Two-mode Dicke model of 2 + 50 qubits with a diamagnetic term and a direct dipole coupling

Qubits with Pauli matrices X, Y, Z form groups of N = 2 and 50, and Σₛ sums over group s. They couple to two untruncated modes through q = a + a†, q′ = b + b† and yₛ = ΣₛXᵢ/√Nₛ. In units of a's quantum,
H = a†a + 4b†b + 0.125Σ₁Zᵢ + 0.25Σ₂Zᵢ + 0.1q² + 0.3qy₁ + 0.2qy₂ + 0.6q′y₂ + 0.5y₁y₂.
Enclose the ground energy E over all spin sectors, and ⟨q²⟩.

Bounds are rounded outwards (lower ones down, upper ones up), and product states' energies are rounded up. Gaps come from the printed numbers.

With |A|² = A†A, a†a = |a − a†|²/4 + q²/4 − 1/2, so the commuting coordinates x = (q, q′, y₁, y₂) have the potential xᵀKx/4, with K = [1.4, 0, 0.6, 0.4; 0, 4, 0, 1.2; 0.6, 0, 0, 1; 0.4, 1.2, 1, 0]. The qubits' splittings are Δ = 0.25, 0.5. If each group were an oscillator (Holstein–Primakoff), the squared frequencies would be the eigenvalues of diag(1, 4, 0.25, 0.5)(K + diag(0, 0, 0.25, 0.5)), so z⁴ − 17.7125z³ + 24.678125z² + 1.802625z − 1.9228 = 0 and z ≈ −0.286, 0.268, 1.55, 16.2. A negative root means that ⟨X⟩ = 0 is unstable at large N, so there is no estimate. A product state with ⟨X⟩ = 0.997, −0.708, and each mode in its best Gaussian state, gives E ≤ −14.7793. Ritz's method on 19488 permutation-symmetric states about it gives E ≤ −14.8329, a gain of C ≈ 0.0536.

From below, subtract |A|²/4 for one operator A on each mode and each qubit, as if the ground state were a Gaussian in x.
For a: A = (a − a†) + 1.1767q − 0.0028q′ + 0.3312y₁ + 0.286y₂. Its commutator leaves (1.1767 − 1)/2 = 0.08835.
For b: A = 2(b − b†) − 0.0057q + 1.9962q′ − 0.0998y₁ + 0.5694y₂. Its commutator leaves (3.9924 − 4)/2 = −0.0038.
For a qubit of group 1: A = −icY + 1.7802(X − y₁/√2) + (0.013q − 0.0019q′ + 0.5506y₁ + 0.1531y₂)/√2. Its own X has the weight 1.7802 + (0.5506 − 1.7802)/2 = 1.1654, so c = 0.25/1.1654 ≈ 0.21452 makes the commutator supply 0.125Z. In the sum over the group, Σ(X − y/√N)² = N − y² and its cross terms cancel, so the group costs 2(c² + 1.7802²)/4 ≤ 1.6076.
For a qubit of group 2: A = −icY + 0.8427(X − y₂/√50) + (0.1221q + 0.1215q′ + 1.6571y₁ + 0.5297y₂)/√50. Its own X has the weight 0.8427 + (0.5297 − 0.8427)/50 = 0.83644, so c = 0.5/0.83644 ≈ 0.59777, and the cost is 50(c² + 0.8427²)/4 ≤ 13.3435.
Let W's rows be the linear forms in x that end each A. What is left of K is
K + diag(0, 0, 1.7802², 0.8427²) − WᵀW = [0.00026721, −0.00013735, 0.00021839, 0.00004271; −0.00013735, 0.00041186, −0.00014339, 0.00009686; 0.00021839, −0.00014339, 0.00031779, 0.00004019; 0.00004271, 0.00009686, 0.00004019, 0.00010923].
That is positive semidefinite, with the nonzero pivots 2.7e-4, 3.4e-4, 1.4e-4, 5.9e-5, so E ≥ 0.08835 − 0.0038 − 1.6076 − 13.3435 = −14.86655.

With more digits, and with parts of W left out:
restriction | lower bound | gap/C | time
no x in the modes' A (adiabatic) | −17.374 | 47 | 10 ms
W diagonal | −16.993 | 40 | 10 ms
no q or q′ in the qubits' A | −14.874 | 0.77 | 10 ms
no y in the modes' A | −16.330 | 28 | 10 ms
no restriction | −14.8659 | 0.62 | 10 ms

Re-optimized squares give H + 0.05q² ≥ −14.7946 and H − 0.05q² ≥ −14.9517. Subtracting E ≤ −14.8329 and dividing shows 0.766 ≤ ⟨q²⟩ ≤ 2.376 in the ground state, where a's vacuum has 1.

With one thing changed, and C taken afresh in each row:
change | product state's ⟨X⟩ | its energy | oscillator estimate | E | gap/C
mode–qubit couplings × 0.25 | 0.992, −0.383 | −13.4283 | unstable | [−13.4654, −13.4371] | 3.2
× 0.5 | 0.993, −0.435 | −13.572 | unstable | [−13.623, −13.595] | 1.2
× 0.75 | 0.995, −0.545 | −13.925 | unstable | [−13.997, −13.969] | 0.64
× 1.5 | 0.997, −0.909 | −19.230 | unstable | [−19.311, −19.265] | 1.3
× 2 | 0.995, −0.967 | −27.314 | unstable | [−27.378, −27.334] | 2.2
each N × 4 | 0.997, −0.708 | −59.392 | unstable | [−59.472, −59.445] | 0.51
each N × 20 | 0.997, −0.708 | −297.326 | unstable | [−297.405, −297.379] | 0.49